Six strictly correlated electrons in a harmonic wire

On a continuous line, ρ is the density of oscillator levels of unit length, occupied by 2 in n = 0, 2 in n = 1, 1 in n = 2 and 1 in n = 3. Pairs at distance d repel with w = 1/(d + 1). V is the least mean repulsion of any plan, a joint distribution of the six positions with density ρ.

Bounds on the repulsion are rounded outwards (lower ones down, upper ones up). Gaps come from the printed numbers.

Let N(x) be the mean number to the left of x. For falling, convex w, Seidl's plan is optimal (Colombo, De Pascale and Di Marino): draw t uniformly from (0, 1), and put the electrons where N(x) = t, t + 1, t + 2, t + 3, t + 4 and t + 5. It keeps the count in every interval as steady as whole numbers allow. Here the electrons' territories meet at x = −1.37, −0.66, 0.00, 0.66 and 1.37.

To bound its energy, cut t into K equal slices. Since w is convex, a pair's mean repulsion in a slice is at least w at its mean distance (Jensen), and at most the chord of w there, drawn across all distances that the positions' ranges allow (w at the least, if they are unbounded). For K = 5, with the chords from unrounded positions:
t | ranges of the positions | mean positions | repulsion ≥ | ≤
0 to 0.2 | −∞ to −2.24, −1.37 to −1.20, −0.66 to −0.53, 0.00 to 0.14, 0.66 to 0.78, 1.37 to 1.54 | −2.546, −1.286, −0.595, 0.071, 0.720, 1.455 | 6.070 | 6.303
0.2 to 0.4 | −2.24 to −1.95, −1.20 to −1.05, −0.53 to −0.41, 0.14 to 0.28, 0.78 to 0.91, 1.54 to 1.73 | −2.088, −1.128, −0.471, 0.210, 0.848, 1.638 | 6.222 | 6.258
0.4 to 0.6 | −1.95 to −1.73, −1.05 to −0.91, −0.41 to −0.28, 0.28 to 0.41, 0.91 to 1.05, 1.73 to 1.95 | −1.840, −0.983, −0.343, 0.343, 0.983, 1.840 | 6.252 | 6.286
0.6 to 0.8 | −1.73 to −1.54, −0.91 to −0.78, −0.28 to −0.14, 0.41 to 0.53, 1.05 to 1.20, 1.95 to 2.24 | −1.638, −0.848, −0.210, 0.471, 1.128, 2.088 | 6.222 | 6.258
0.8 to 1 | −1.54 to −1.37, −0.78 to −0.66, −0.14 to 0.00, 0.53 to 0.66, 1.20 to 1.37, 2.24 to ∞ | −1.455, −0.720, −0.071, 0.595, 1.286, 2.546 | 6.070 | 6.303

Averaging over the slices, with the last upper bound standing for V in gap/V:
K | V ≥ | V ≤ | gap/V | time
1 | 6.15 | 8.39 | 36% | 0.03 s
2 | 6.16 | 6.73 | 9.2% | 0.04 s
5 | 6.1672 | 6.2816 | 1.9% | 0.09 s
20 | 6.1704 | 6.1838 | 0.22% | 0.4 s
100 | 6.17095 | 6.17246 | 0.024% | 2 s
500 | 6.171011 | 6.171222 | 0.0034% | 9 s

The dual certificate is the Kantorovich potential u, whose slope at x is the leftward force from the other electrons when one is at x. With u(−∞) = 0, uncertified and from unrounded positions:
x | ρ | N(x) | the others | u′ | u
−3 | 0.060 | 0.013 | −1.4, −0.6, 0.0, 0.7, 1.4 | 0.37 | 1.33
−2.5 | 0.31 | 0.093 | −1.3, −0.6, 0.1, 0.7, 1.4 | 0.50 | 1.55
−2 | 0.78 | 0.362 | −1.1, −0.4, 0.3, 0.9, 1.7 | 0.63 | 1.83
−1.5 | 1.1 | 0.849 | −0.8, −0.1, 0.6, 1.2, 2.3 | 0.72 | 2.17
−1 | 1.4 | 1.475 | −1.9, −0.4, 0.3, 1.0, 1.8 | 0.45 | 2.45
−0.5 | 1.6 | 2.253 | −2.2, −1.2, 0.2, 0.8, 1.6 | 0.14 | 2.62
0.5 | 1.6 | 3.747 | −1.6, −0.8, −0.2, 1.2, 2.2 | −0.14 | 2.62
1 | 1.4 | 4.525 | −1.8, −1.0, −0.3, 0.4, 1.9 | −0.45 | 2.45
1.5 | 1.1 | 5.151 | −2.3, −1.2, −0.6, 0.1, 0.8 | −0.72 | 2.17
2 | 0.78 | 5.638 | −1.7, −0.9, −0.3, 0.4, 1.1 | −0.63 | 1.83
2.5 | 0.31 | 5.907 | −1.4, −0.7, −0.1, 0.6, 1.3 | −0.50 | 1.55
3 | 0.060 | 5.987 | −1.4, −0.7, 0.0, 0.6, 1.4 | −0.37 | 1.33